Spin-polarized electrons in the n = 2 Landau level at ν = 2/5 with Coulomb repulsion: bounds in the thermodynamic limit

Spin-polarized electrons are restricted to the n = 2 Landau level of the infinite plane, at filling ν = 2/5. In units of the magnetic length ℓ and e²/ℓ, the potential's Fourier transform is 2πf(q)/q with f = 1, the level's form factor is F(q) exp(−q²/4) with F = 1 − q² + (1/8) q⁴, and a uniform background cancels the q = 0 term. Bound e, the least energy per particle of a translation-invariant state.

Bounds are rounded outwards (lower ones down, upper ones up). Gaps come from the printed numbers.

A full level has the exchange energy −X, with X = ½∫ f F² exp(−q²/2) dq ≈ 0.40146 (rounded up), and uniform Hartree–Fock has e₀ = −νX ≈ −0.1606. Fourier components b_G of the local filling add Σ b_G² U(G)/(2ν), where U is the direct minus the exchange potential. These periodic states (the crystals are triangular), averaged over translations, bound e from above. Each shows its first shells with |b_G| > 0.002, with U at the unrounded G, and r collects the other shells and the rounding.
Stripes of wave number 1, G ≈ 1.00, 2.00, 3.00: e₀ + (5/4)·[2·0.303²·(−0.472) + 2·0.094²·(−0.361) + 2·0.062²·(−0.343) + r] ≤ −0.286, with r ≈ −0.005.
Electron crystal, G ≈ 1.70, 2.95, 3.41: e₀ + (5/4)·[6·0.193²·(−0.356) + 6·0.048²·(−0.345) + 6·0.018²·(−0.329) + r] ≤ −0.267, with r ≈ −0.0002.
Two-electron bubbles, G ≈ 1.20, 2.09, 2.41: e₀ + (5/4)·[6·0.177²·(−0.446) + 6·0.012²·(−0.365) + 6·0.042²·(−0.369) + r] ≤ −0.287, with r ≈ −0.0133.
Three-electron bubbles, G ≈ 0.98, 1.70, 1.97: e₀ + (5/4)·[6·0.174²·(−0.470) + 6·0.019²·(−0.356) + 6·0.047²·(−0.360) + r] ≤ −0.2914, with r ≈ −0.013798.

The pair projector on relative angular momentum m has the Fourier transform 4π L_m(q²) exp(−q²/2), with Laguerre's L_m. A positive-definite interaction costs at least its Hartree energy less its self-energy, which for that projector is ν − (−1)^m per particle. Pairs with even m don't occur, so their energies can be changed freely, and the others can be lowered. So add any pair energies w_m with w_m ≤ 0 for odd m and P(q) = f F² + 2q Σ w_m L_m(q²) ≥ 0 for q ≥ 0. Then e ≥ −X − (3/5) Σ_even w_m + (7/5) Σ_odd w_m.
With w₀, …, w₆ = −0.0644, 0, −0.0393, −0.0067, −0.0563, −0.0073, 0, Σ w_m L_m(x) = −0.174 + 0.3604 x − 0.4702 x²/2! + 0.3049 x³/3! − 0.0928 x⁴/4! + 0.0073 x⁵/5!, at x = q². An exact root count shows P ≥ 0, with local minima of 0.00012 at q ≈ 1.09, 0.0028 at q ≈ 2.65 and 0.31 at q ≈ 3.92. So e ≥ −0.40146 + (−3/5)·(−0.16) + (7/5)·(−0.014) ≥ −0.3251.

The table gives the best such bound, with w_m to six places, as more m are used, so its rows are separate certificates that can beat the more coarsely rounded working above. It also describes the dual optimum (uncertified): the rings where P = 0, which carry all its structure factor, and its pairs per particle in each channel, which would be 4/5 without correlations.
m ≤ | e ≥ | gap | first rings, q | pairs, m = 1, 3, … | time
0 | −0.4015 | 84% | – | – | 50 ms
2 | −0.4015 | 84% | – | – | 0.3 s
4 | −0.4015 | 84% | – | – | 0.3 s
6 | −0.3249 | 26% | 1.09, 2.65, 3.92 | 0.88, 0, 0 | 0.4 s
8 | −0.3242 | 25% | 1.10, 2.62, 3.76 | 0.86, 0, 0, 2.07 | 0.3 s
12 | −0.3242 | 25% | 1.10, 2.62, 3.72 | 0.86, 0, 0, 2.13 | 0.4 s
20 | −0.3241 | 25% | 1.10, 2.62, 3.61 | 0.86, 0, 0, 2.17 | 0.7 s
32 | −0.3241 | 25% | 1.10, 2.61, 3.61 | 0.86, 0, 0, 2.13 | 0.9 s
So −0.3241 ≤ e ≤ −0.2914, with the lower bound from the row m ≤ 20, whose own certificate isn't printed. Gaps are shares of e₀ − (−0.2914) = 0.1308, and include the trial state's error.

Other fillings, with m ≤ 20:
ν | e ≥ | e ≤ | best state tried
1/6 | −0.2639 | −0.2460 | electron crystal
1/4 | −0.2881 | −0.2639 | two-electron bubbles
1/3 | −0.3088 | −0.2807 | two-electron bubbles
1/2 | −0.3392 | −0.3070 | stripes of wave number 1